Gap of an XYZ ferromagnet at its factorizing field on the triangular lattice with a site on every edge

Spins ½ sit on the triangular lattice with a site on every edge (each corner site has 6 neighbours; each edge site has 2 neighbours). H sums a term h over the bonds: P + Q, where P projects on |↑↑⟩ − 2|↓↓⟩ and Q on the singlet. Bound the least nonzero level Δ in the limit of large tori.

All bounds are rounded outwards (lower ones down, upper ones up). The percentage width comes from the printed bounds.

In Pauli matrices, h = 1/2 − (9/20)XX′ − (1/20)YY′ − (3/20)(Z + Z′). The two uniform products of |↑⟩ ± (√2/2)|↓⟩ have zero energy, and overlap by 1/3 per site. This H also governs the second moments of a random circuit of Haar gates on sites of dimension 3.

Upper bounds. Call one ground state's spin 0 and the orthogonal spin 1. Then h gives 01 the energy 9/10 and 11 the energy 1/5, with amplitude −1/10 for 01 ↔ 10 and −√2/5 for 01 ↔ 11. Waves of a few flips become orthogonal to both ground states on large tori. One flip spread evenly over all sites costs 3 × 4/5 = 12/5. The normalized uniform waves of one flip on corner sites, one flip on edge sites and two on bonds have the matrix [[27/5,−√3/5,−2√3/5], [−√3/5,9/5,−2/5], [−2√3/5,−2/5,28/5]], whose lowest level gives Δ ≤ 1.71. The best one-flip Bloch wave found gives Δ ≤ 1.77. Bloch waves of all configurations within 1 move of one flip (10 per cell, 0.03 s) give 1.71, and 98.5% of the best one's weight is on single flips. Allowing up to 5 moves gains nothing in the first 3 digits.

Lower bounds come from H² ≥ γH. In H², products of disjoint bonds are ≥ 0, and adjacent ones obey {h,h′} ≥ −c(h + h′), with c set by the worse parity sector of three spins:
on ↑↑↑, ↓↓↑, ↓↑↓, ↑↓↓: h + h′ = [[4,−4,0,−4], [−4,13,−5,0], [0,−5,10,−5], [−4,0,−5,13]]/10, {h,h′} = [[8,−28,40,−28], [−28,80,−65,41], [40,−65,50,−65], [−28,41,−65,80]]/100, c = 3/10
Also h² = h. So each bond is left with γ = 1 − 6 × 0.3 ≈ −0.80, which proves nothing.

Knabe's argument squares the star of bonds at each site, which counts each adjacent pair once and each h² twice. The star of 6 at corner sites has gap ≥ 0.837 and the star of 2 at edge sites has gap 7/10. Then each bond is left with γ = 0.837 + 0.7 − 1, and Δ ≥ 0.537.
The hexagons of bonds have gap (10 − 3√3)/5 ≥ 0.96. Square each instead, with weight 1/2 so that no product is overcounted, correct the count of h², and pay c for the adjacent pairs left over. Then each bond is left with γ = 1 × 0.96 − 4 × 0.3 ≈ −0.24, which proves nothing.

A semidefinite program instead splits H² − γH, sharing out its nearby products and each P and Q among clusters so that every cluster's operator is ≥ 0:
clusters added | shapes so far | unknown weights | Δ ≥ | seconds
three connected sites | 2 | 4 | fails (≈ −0.80) | 0.02
a site with its neighbours and all their mutual bonds | 3 | 7 | 0.537 | 0.1
loops of 6 sites | 4 | 13 | 0.845 | 0.2
all connected sets of 4 | 7 | 34 | 0.942 | 0.2
all connected sets of 5 | 19 | 147 | 1.05 | 0.5
Without the products of disjoint bonds, the last row would give 0.540.

So 1.05 ≤ Δ ≤ 1.71, a width of 39% of the upper bound.